Sharing out the kinetic energy in Li₂H₆¹¹⁺ as a piece of the triangular lattice

Nuclei 1–8, of charges 1, 1, 3, 3, 1, 1, 1, 1, are fixed in the xy plane at (0,1), (0,3), (2,1), (2,3), (3,0), (3,2), (3,4) and (5,2), with x in units of 0.25 and y in units of 0.25√3. An electron in ℝ³, at distances r₁, …, r₈ from them, has H = −½Δ − 1/r₁ − 1/r₂ − 3/r₃ − 3/r₄ − 1/r₅ − 1/r₆ − 1/r₇ − 1/r₈ in atomic units. How well do fragments of fewer than 8 nuclei bound its ground energy E from below?

Bounds are rounded outwards (lower ones down, upper ones up). Gaps, and the percentages of them closed, come from the printed bounds.

The point group C₂v makes the sites within {1,2}, {3,4} and {5,7} equivalent. The distances are
site | to 1 | to 2 | to 3 | to 4 | to 5 | to 6 | to 7 | to 8
1 | 0 | 0.866 | 0.5 | 1 | 0.866 | 0.866 | 1.5 | 1.32
3 | 0.5 | 1 | 0 | 0.866 | 0.5 | 0.5 | 1.32 | 0.866
5 | 0.866 | 1.5 | 0.5 | 1.32 | 0 | 0.866 | 1.73 | 1
6 | 0.866 | 0.866 | 0.5 | 0.5 | 0.866 | 0 | 0.866 | 0.5
8 | 1.32 | 1.32 | 0.866 | 0.866 | 1 | 0.5 | 1 | 0

If H is an average of Hamiltonians with charges on fewer sites, E is at least the average of their ground energies, since H's ground state is a trial state for each of these fragments. If each fragment's weight is shared among its images under C₂v, it's enough to match the total charges 2 on {1,2}, 6 on {3,4}, 2 on {5,7}, 1 on {6} and 1 on {8}. Single atoms do best with charge 12 each and the weights 1/6, 1/2, 1/6, 1/12 and 1/12, which gives E ≥ −72. For more sites, a search with linear programs picks weights, and charges in steps of 0.5. Beyond pairs it skips some sets of sites, favouring the most spread out. Pairs are certified in spheroidal coordinates, larger fragments by Birman–Schwinger.

With nearest-neighbour pairs:
−½Δ − 5/r₁ − 7/r₃ (sites 0.5 apart) ≥ −35.17, weight 2/5
−½Δ − 7/r₃ − 5/r₅ (sites 0.5 apart) ≥ −35.17, weight 2/5
−½Δ − 7/r₃ − 5/r₆ (sites 0.5 apart) ≥ −35.17, weight 2/35
−½Δ − 5/r₆ − 7/r₈ (sites 0.5 apart) ≥ −35.17, weight 1/7
The charges add up: (2/5)(5) = 2 on {1,2}; (2/5)(7) + (2/5)(7) + (2/35)(7) = 6 on {3,4}; (2/5)(5) = 2 on {5,7}; (2/35)(5) + (1/7)(5) = 1 on {6}; (1/7)(7) = 1 on {8}. So E ≥ −(2/5)(35.17) − (2/5)(35.17) − (2/35)(35.17) − (1/7)(35.17) ≥ −35.17.

With all pairs:
−½Δ − 6/r₁ − 6/r₆ (sites 0.866 apart) ≥ −25.70, weight 1/6
−½Δ − 6/r₁ − 6/r₈ (sites 1.32 apart) ≥ −22.64, weight 1/6
−½Δ − 6/r₃ − 6/r₄ (sites 0.866 apart) ≥ −25.70, weight 1/3
−½Δ − 6/r₃ − 6/r₇ (sites 1.32 apart) ≥ −22.64, weight 1/3
The charges add up: (1/6)(6) + (1/6)(6) = 2 on {1,2}; (1/3)(12) + (1/3)(6) = 6 on {3,4}; (1/3)(6) = 2 on {5,7}; (1/6)(6) = 1 on {6}; (1/6)(6) = 1 on {8}. So E ≥ −(1/6)(25.70) − (1/6)(22.64) − (1/3)(25.70) − (1/3)(22.64) ≥ −24.17.

With triples:
−½Δ − 3/r₁ − 3.5/r₃ − 4.5/r₄ (sites 0.5, 1, 0.866 apart) ≥ −18.63, weight 159/728
−½Δ − 4/r₁ − 4.5/r₄ − 4/r₅ (sites 1, 0.866, 1.32 apart) ≥ −18.28, weight 5/91
−½Δ − 4.5/r₁ − 4/r₆ − 4.5/r₇ (sites 0.866, 1.5, 0.866 apart) ≥ −19.44, weight 1/4
−½Δ − 3.5/r₃ − 4.5/r₄ − 3/r₅ (sites 0.866, 0.5, 1.32 apart) ≥ −17.84, weight 159/728
−½Δ − 4/r₃ − 4/r₄ − 3.5/r₈ (sites 0.866, 0.866, 0.866 apart) ≥ −18.34, weight 6/91
−½Δ − 4.5/r₃ − 4.5/r₄ − 4/r₈ ≥ −21.65, weight 5/26
The charges add up: (159/728)(3) + (5/91)(4) + (1/4)(4.5) = 2 on {1,2}; (159/728)(8) + (5/91)(4.5) + (159/728)(8) + (6/91)(8) + (5/26)(9) = 6 on {3,4}; (5/91)(4) + (1/4)(4.5) + (159/728)(3) = 2 on {5,7}; (1/4)(4) = 1 on {6}; (6/91)(3.5) + (5/26)(4) = 1 on {8}. So E ≥ −(159/728)(18.63) − (5/91)(18.28) − (1/4)(19.44) − (159/728)(17.84) − (6/91)(18.34) − (5/26)(21.65) ≥ −19.21.

With quadruples:
−½Δ − 3/r₁ − 4/r₂ − 3.5/r₅ − 4/r₆ (sites 0.866, 0.866, 0.866, 1.5, 0.866, 0.866 apart) ≥ −21.29, weight 1/9
−½Δ − 0.5/r₁ − 4/r₃ − 4/r₄ − 1.5/r₈ (sites 0.5, 1, 1.32, 0.866, 0.866, 0.866 apart) ≥ −16.26, weight 1/6
−½Δ − 1.5/r₁ − 3.5/r₃ − 4/r₄ − 2/r₈ ≥ −17.11, weight 1/6
−½Δ − 2/r₁ − 4/r₃ − 4.5/r₄ − 2.5/r₈ ≥ −21.12, weight 1/6
−½Δ − 4/r₁ − 3.5/r₅ − 4/r₆ − 4.5/r₇ (sites 0.866, 0.866, 1.5, 0.866, 1.73, 0.866 apart) ≥ −22.58, weight 5/36
−½Δ − 4/r₃ − 4/r₄ − 1/r₅ − 1/r₇ (sites 0.866, 0.5, 1.32, 1.32, 0.5, 1.73 apart) ≥ −16.18, weight 1/4
The charges add up: (1/9)(7) + (1/6)(0.5) + (1/6)(1.5) + (1/6)(2) + (5/36)(4) = 2 on {1,2}; (1/6)(8) + (1/6)(7.5) + (1/6)(8.5) + (1/4)(8) = 6 on {3,4}; (1/9)(3.5) + (5/36)(8) + (1/4)(2) = 2 on {5,7}; (1/9)(4) + (5/36)(4) = 1 on {6}; (1/6)(1.5) + (1/6)(2) + (1/6)(2.5) = 1 on {8}. So E ≥ −(1/9)(21.29) − (1/6)(16.26) − (1/6)(17.11) − (1/6)(21.12) − (5/36)(22.58) − (1/4)(16.18) ≥ −18.63.

All 8 nuclei together, with 11 Sturmian shells each, give −17.639 ≤ E ≤ −17.597 in 1.5 s. Gaps are measured from −17.597.
fragments | site sets tried | lower | gap/(−E) | previous gap closed | added time
atoms | 5 | −72 | 309% | – | –
nearest-neighbour pairs | 4 | −35.17 | 100% | 68% | 0.3 s
all pairs | 16 | −24.17 | 37% | 63% | 0.5 s
triples | 14 | −19.21 | 9.2% | 75% | 17 s
quadruples | 12 | −18.63 | 5.9% | 36% | 33 s

By weight, the chosen pairs are 1.09 apart, against 0.935 over all 28 pairs. Searching again without one pair and its equivalents takes −24.17 to −25.45 for {3,4}, −24.49 for {3,7}, −24.47 for {1,6} and −24.47 for {1,8}. The pair bound lets each fragment choose its own state, with these uncertified moments:
state | ⟨−½Δ⟩ | ⟨1/r⟩ at 1,2 | ⟨1/r⟩ at 3,4 | ⟨1/r⟩ at 5,7 | ⟨1/r⟩ at 6 | ⟨1/r⟩ at 8
{1,6}, charges 6, 6 | 16.0 | 3.47 | – | – | 3.47 | –
{1,8}, charges 6, 6 | 17.5 | 3.34 | – | – | – | 3.34
{3,4}, charges 6, 6 | 16.0 | – | 3.47 | – | – | –
{3,7}, charges 6, 6 | 17.5 | – | 3.34 | 3.34 | – | –
all 8 | 5.5 | 1.46 | 2.34 | 1.23 | 2.37 | 1.30
On average they pay 16.8 of kinetic energy for 41.0 of attraction, where the real state pays 5.5 for 23.1.